Blume–Capel model on the stretched triangular lattice, with J₁, J₂, J₃, J₄, h and D

The infinite stretched triangular lattice consists of the integer points (x, y) with x + y even, with metric R² = x² + 5y². Each site has a spin S = 0 or ±1, and H = Σ J SᵢSⱼ + Σ D Sᵢ² − Σ h Sᵢ, counting each pair once, with couplings labelled by symmetry class.

class | R² | example | pairs per site
1 | 4 | (0,0) to (2,0) | 1
2 | 6 | (0,0) to (1,1) | 2
3 | 14 | (0,0) to (3,1) | 2
4 | 16 | (0,0) to (4,0) | 1

Bound the ground-state energy per site, E₀, for (J₁, J₂, J₃, J₄, h, D) = (10, −8, 4, 3, 3, −1), (6, −5, 2, 6, 11, 8), (10, 7, 4, 10, 19, 16) and (5, 4, 3, 2, 18, 1).

With spatial averages M = ⟨S⟩, Q = ⟨S²⟩ and C = ⟨SᵢSⱼ⟩, the energy per site is E = J₁C₁ + 2J₂C₂ + 2J₃C₃ + J₄C₄ − hM + DQ. An inequality that holds in every state of a small cluster can be averaged over all the cluster's symmetry images. That makes it a linear constraint on these moments in any configuration, periodic or not. Below, a, b, c, … are the values on a cluster's sites, in order, and brackets give the classes of their pairs. Each step adds a constraint that the last optimum violates, and minimizes E again. The steps were picked from a wider search, with the final certificate known.

For (10, −8, 4, 3, 3, −1), E = −3M − Q + 10C₁ − 16C₂ + 8C₃ + 3C₄. Term by term, E ≥ −41 at the moments (M, Q, C₁, C₂, C₃, C₄) = (1, 1, −1, 1, −1, −1).
On the pair a (0,0), b (3,1) [in class 3], the integer N = a+b has ⟨N⟩ = 2M and ⟨N²⟩ = 2Q + 2C₃, so N(N−1) ≥ 0 gives L₁ = −M + Q + C₃ ≥ 0. It was −1 at the last optimum; now linear programming gives E ≥ −38 at (0, 1, −1, 1, −1, −1).
On the triangle a (0,0), b (2,0), c (1,1) [ab in class 1; ac, bc in 2], (a+b−c)(a+b−c−1) ≥ 0 gives L₂ = −M + 3Q + 2C₁ − 4C₂ ≥ 0. It was −3; now E ≥ −27 at (−1, 1, −1, 1/2, −1, −1).
On the sites of L₁, a + b + ab ≥ −1 in all 3² states, so L₃ = 1 + 2M + C₃ ≥ 0. It was −2; now E ≥ −26 at (0, 1, −1, 1/4, −1, −1).
On (−2,0), (0,0), (2,0) [ab, bc in 1; ac in 4], (a+b+c)(a+b+c−1) ≥ 0 gives L₄ = −3M + 3Q + 4C₁ + 2C₄ ≥ 0. It was −3; now E ≥ −49/2 at (0, 1, −1/4, 5/8, −1, −1).
On (0,0), (4,0), (1,1) [ac in 2; bc in 3; ab in 4], (a+3b+2c)(a+3b+2c−1) ≥ 0 gives L₅ = −3M + 7Q + 2C₂ + 6C₃ + 3C₄ ≥ 0. It was −3/4; now E ≥ −239/10 at (0, 1, −2/5, 11/20, −1, −7/10).
On the sites of L₂, ab − ac − bc ≥ −1 in all 3³ states, so L₆ = 1 + C₁ − 2C₂ ≥ 0. It was −1/2; now E ≥ −39/2 at (0, 1, −1/2, 1/4, −1, −1/2).
On the sites of L₅, ab + ac + bc ≥ −1 in all 3³ states, so L₇ = 1 + C₂ + C₃ + C₄ ≥ 0. It was −1/4; now E ≥ −113/6 at (0, 1, −2/3, 1/6, −1, −1/6).
On (−2,0), (0,0), (1,1) [ab in 1; bc in 2; ac in 3], ab + ac + bc ≥ −1 in all 3³ states, so L₈ = 1 + C₁ + C₂ + C₃ ≥ 0. It was −1/2; now E ≥ −56/3 at (0, 1, −1/3, 1/3, −1, −1/3).
The certificate is E + 56/3 = 3L₁ + (29/3)L₆ + 3L₇ + (1/3)L₈ + 4(1 − Q) + (5/3)(1 + C₃), in which no term is negative. From above, a search of periodic cells suggests S = −1 where x ≡ 0, 1, 2 mod 6; otherwise S = +1 (6-site cell). Per cell SᵢSⱼ sums to −2 over 6, 4 over 12, −12 over 12 and −2 over 6 pairs, which matches the optimum, so E₀ = −56/3.
Relative to the ordering energy (a uniformly random configuration’s energy minus this one’s), −2/3 + 56/3 = 18, the gap went 124%, 107%, 46%, 41%, 32%, 29%, 4.6%, 0.93%, 0, and dropping one constraint reopens it to 3.7% (L₁), 27% (L₆), 3.7% (L₇) or 0.93% (L₈). The simpler choice of S = −1 where x ≡ 0, 1 mod 5; otherwise S = +1 (5-site cell) has moments (1/5, 1, −3/5, 1/5, −3/5, 1/5), so the certificate's nonzero terms are L₁ = 1/5, L₇ = 4/5 and 1 + C₃ = 2/5, and it lies 3·(1/5) + 3·(4/5) + (5/3)·(2/5) = 11/3 above the lower bound.

For (6, −5, 2, 6, 11, 8), E = −11M + 8Q + 6C₁ − 10C₂ + 4C₃ + 6C₄. With L₁ to L₈, E ≥ −27/2 at (1, 1, 1/2, 3/4, 0, −1).
On (0,0), (4,0) [in class 4], (a+b)(a+b−1) ≥ 0 gives L₉ = −M + Q + C₄ ≥ 0. It was −1; now E ≥ −8 at (1, 1, 0, 1/2, 0, 0).
On a (−2,0), b (0,0), c (4,0), d (1,1), add these lines, whose means follow the arrows:
  −(a + b) − 4(c + d) → −10M
  2(c² + d²) → 4Q
  −ab → −C₁
  4cd + 2ad → 6C₃
  2bc → 2C₄
Over 3⁴ states the least sum is −3, so L₁₀ = 3 − 10M + 4Q − C₁ + 6C₃ + 2C₄ ≥ 0. It was −3; now E ≥ −128/19 at (2/19, 14/19, −3/19, 8/19, −12/19, −12/19).
On the sites of L₅, (a+2b+c)(a+2b+c−1) ≥ 0 gives L₁₁ = −2M + 3Q + C₂ + 2C₃ + 2C₄ ≥ 0. It was −2/19; now E ≥ −47/7 at (1/7, 5/7, −1/7, 3/7, −4/7, −4/7).
The certificate is E + 47/7 = (1/14)L₂ + (5/14)L₄ + 5L₆ + (25/7)L₉ + (4/7)L₁₀ + (2/7)L₁₁. Take S = −1 where x ≡ 0, 1 mod 7; S = 0 for 2, 6; otherwise S = +1 (7-site cell). Per cell SᵢSⱼ sums to −1 over 7, 6 over 14, −8 over 14 and −4 over 7 pairs, which matches the optimum, so E₀ = −47/7.
Relative to the ordering energy, 16/3 + 47/7 = 253/21, the gap went 56%, 11%, 0.19%, 0, and dropping one constraint reopens it to 9.2% (L₄), 18% (L₆), 26% (L₉), 11% (L₁₀) or 0.19% (L₁₁). Dropping just L₂ costs nothing. The simpler choice of S = 0 where x ≡ 0 mod 6; S = −1 for 1, 2; otherwise S = +1 (6-site cell) has moments (1/6, 5/6, −1/3, 1/3, −2/3, −1/3), so the certificate's nonzero terms are L₂ = 1/3, L₉ = 1/3, L₁₀ = 1/3 and L₁₁ = 1/2, and it lies (1/14)·(1/3) + (25/7)·(1/3) + (4/7)·(1/3) + (2/7)·(1/2) = 65/42 above the lower bound.

For (10, 7, 4, 10, 19, 16), E = −19M + 16Q + 10C₁ + 14C₂ + 8C₃ + 10C₄. With L₁ to L₁₁, E ≥ −677/46 at (14/23, 25/46, −3/46, −1, 3/46, 21/92).
On (0,0), (a)(a−1) ≥ 0 gives L₁₂ = −M + Q ≥ 0. It was −3/46; now E ≥ −691/47 at (29/47, 29/47, −3/47, −1, 3/47, 6/47).
On (0,0), (1,1) [in class 2], (a+b)(a+b−1) ≥ 0 gives L₁₃ = −M + Q + C₂ ≥ 0. It was −1; now E ≥ −281/37 at (19/37, 1, −9/37, −18/37, −10/37, −9/37).
On the sites of L₅, (a+b+c)(a+b+c−1) ≥ 0 gives L₁₄ = −3M + 3Q + 2C₂ + 2C₃ + 2C₄ ≥ 0. It was −20/37; now E ≥ −19/3 at (1/3, 1, −1/3, −2/3, 0, −1/3).
On a (−2,0), b (0,0), c (2,0), d (−1,1), e (1,1) [ab, bc, de in 1; ad, bd, be, ce in 2; ae, cd in 3; ac in 4], N = a+b+c+d+e has ⟨N⟩ = 5M and ⟨N²⟩ = 5Q + 6C₁ + 8C₂ + 4C₃ + 2C₄, so N(N−1) ≥ 0 gives L₁₅ = −5M + 5Q + 6C₁ + 8C₂ + 4C₃ + 2C₄ ≥ 0. It was −14/3; now E ≥ −25/12 at (5/6, 1, −1/24, −1/6, 13/48, −1/6).
On the sites of L₁₅, N = a+b+c+d+e has ⟨N⟩ = 5M and ⟨N²⟩ = 5Q + 6C₁ + 8C₂ + 4C₃ + 2C₄, so (N−1)(N−2) ≥ 0 gives L₁₆ = 2 − 15M + 5Q + 6C₁ + 8C₂ + 4C₃ + 2C₄ ≥ 0. It was −19/3; now E ≥ −3/5 at (1/5, 1/5, 0, 0, 0, 0).
The certificate is E + 3/5 = (2/3)L₁ + 6L₉ + (1/3)L₁₄ + (41/30)L₁₅ + (3/10)L₁₆. Take S = +1 where x ≡ 0 mod 5; otherwise S = 0 (5-site cell). Per cell SᵢSⱼ sums to 0 over 5, 0 over 10, 0 over 10 and 0 over 5 pairs, which matches the optimum, so E₀ = −3/5.
Relative to the ordering energy, 32/3 + 3/5 = 169/15, the gap went 125%, 125%, 62%, 51%, 13%, 0, and dropping one constraint reopens it to 18% (L₉), 0.89% (L₁₄), 35% (L₁₅) or 13% (L₁₆). Dropping just L₁ costs nothing. For general couplings the multipliers are (J₁ − 4J₂ + 2J₃ − 2J₄ + 2D)/3 on L₁, (2J₁ − 4J₂ − 4J₃ + J₄ + 2D)/3 on L₉, (2J₂ + 2D − J₁ − 4J₃ − 2J₄)/3 on L₁₃, (4J₂ + 4J₃ + 2J₄ − 3J₁ − 2D)/6 on L₁₄, (5J₁ − 3h + 3D)/30 on L₁₅ and (h − D)/10 on L₁₆. Varying h alone, the proof holds for 16 ≤ h ≤ 98/3. Below 16 the structure is beaten by S = 0 everywhere, with moments (0, 0, 0, 0, 0, 0).

For (5, 4, 3, 2, 18, 1), E = −18M + Q + 5C₁ + 8C₂ + 6C₃ + 2C₄. With L₁ to L₁₆, E ≥ −28/3 at (5/9, 1, 7/9, −4/9, −4/9, 1).
On a (0,0), b (2,0), c (−1,1), d (3,1), add:
  −(a + b + c + d) → −4M
  ab → C₁
  ac + bd → 2C₂
  ad + bc → 2C₃
  cd → C₄
Over 3⁴ states the least sum is −2, so L₁₇ = 2 − 4M + C₁ + 2C₂ + 2C₃ + C₄ ≥ 0. It was −2/9; now E ≥ −65/7 at (5/7, 1, 11/14, −2/7, −5/28, 1).
On the sites of L₁₃, −a − b + ab ≥ −1 in all 3² states, so L₁₈ = 1 − 2M + C₂ ≥ 0. It was −5/7; now E ≥ −252/29 at (17/29, 1, 3/29, 5/29, −12/29, 21/29).
On the sites of L₁, −a − b + ab ≥ −1 in all 3² states, so L₁₉ = 1 − 2M + C₃ ≥ 0. It was −17/29; now E ≥ −8 at (1/5, 1, 1/5, −3/5, −3/5, 1).
On a (−2,0), b (0,0), c (2,0), d (−1,1), e (1,1), f (3,1), add:
  −4(a + f) − 8(b + c + d + e) → −40M
  2(b² + c² + d² + e²) → 8Q
  5(bc + de) + 2(ab + ef) → 14C₁
  5(bd + be + ce) + 3(ad + cf) → 21C₂
  5cd + 3(ae + bf) → 11C₃
  2(ac + df) → 4C₄
Over 3⁶ states the least sum is −10, so L₂₀ = 10 − 40M + 8Q + 14C₁ + 21C₂ + 11C₃ + 4C₄ ≥ 0. It was −12/5; now E ≥ −52/7 at (4/7, 1, 1/7, 1/7, 1/7, −3/7).
On a (−2,0), b (0,0), c (2,0), d (−1,1), e (1,1), add:
  −2(a + b + c + d + e) → −10M
  ab + bc + de → 3C₁
  ad + bd + be + ce → 4C₂
  ae + cd → 2C₃
  ac → C₄
Over 3⁵ states the least sum is −4, so L₂₁ = 4 − 10M + 3C₁ + 4C₂ + 2C₃ + C₄ ≥ 0. It was −6/7; now E ≥ −22/3 at (1/3, 1, 1/3, −1/3, −1/3, 1/3).
The certificate is E + 22/3 = (7/9)L₁₇ + (1/6)L₁₈ + (7/6)L₁₉ + (5/18)L₂₀ + (1/9)L₂₁ + (11/9)(1 − Q). Take S = −1 where x ≡ 0, 2 mod 6; otherwise S = +1 (6-site cell). Per cell SᵢSⱼ sums to 2 over 6, −4 over 12, −4 over 12 and 2 over 6 pairs, which matches the optimum, so E₀ = −22/3.
Relative to the ordering energy, 2/3 + 22/3 = 8, the gap went 25%, 24%, 17%, 8.3%, 1.2%, 0, and dropping one constraint reopens it to 4.5% (L₁₇), 0.83% (L₁₈), 5.8% (L₁₉), 8.3% (L₂₀) or 1.2% (L₂₁). As C₁ = 1/3 − (4/9)L₁₇ − (7/6)L₁₈ − (1/6)L₁₉ + (1/18)L₂₀ + (2/9)L₂₁ + (4/9)(1 − Q), any configuration within ε of E₀ has 1/3 − 7ε ≤ C₁ ≤ 1/3 + 2ε.

The searches whose results were kept took 0.6 s.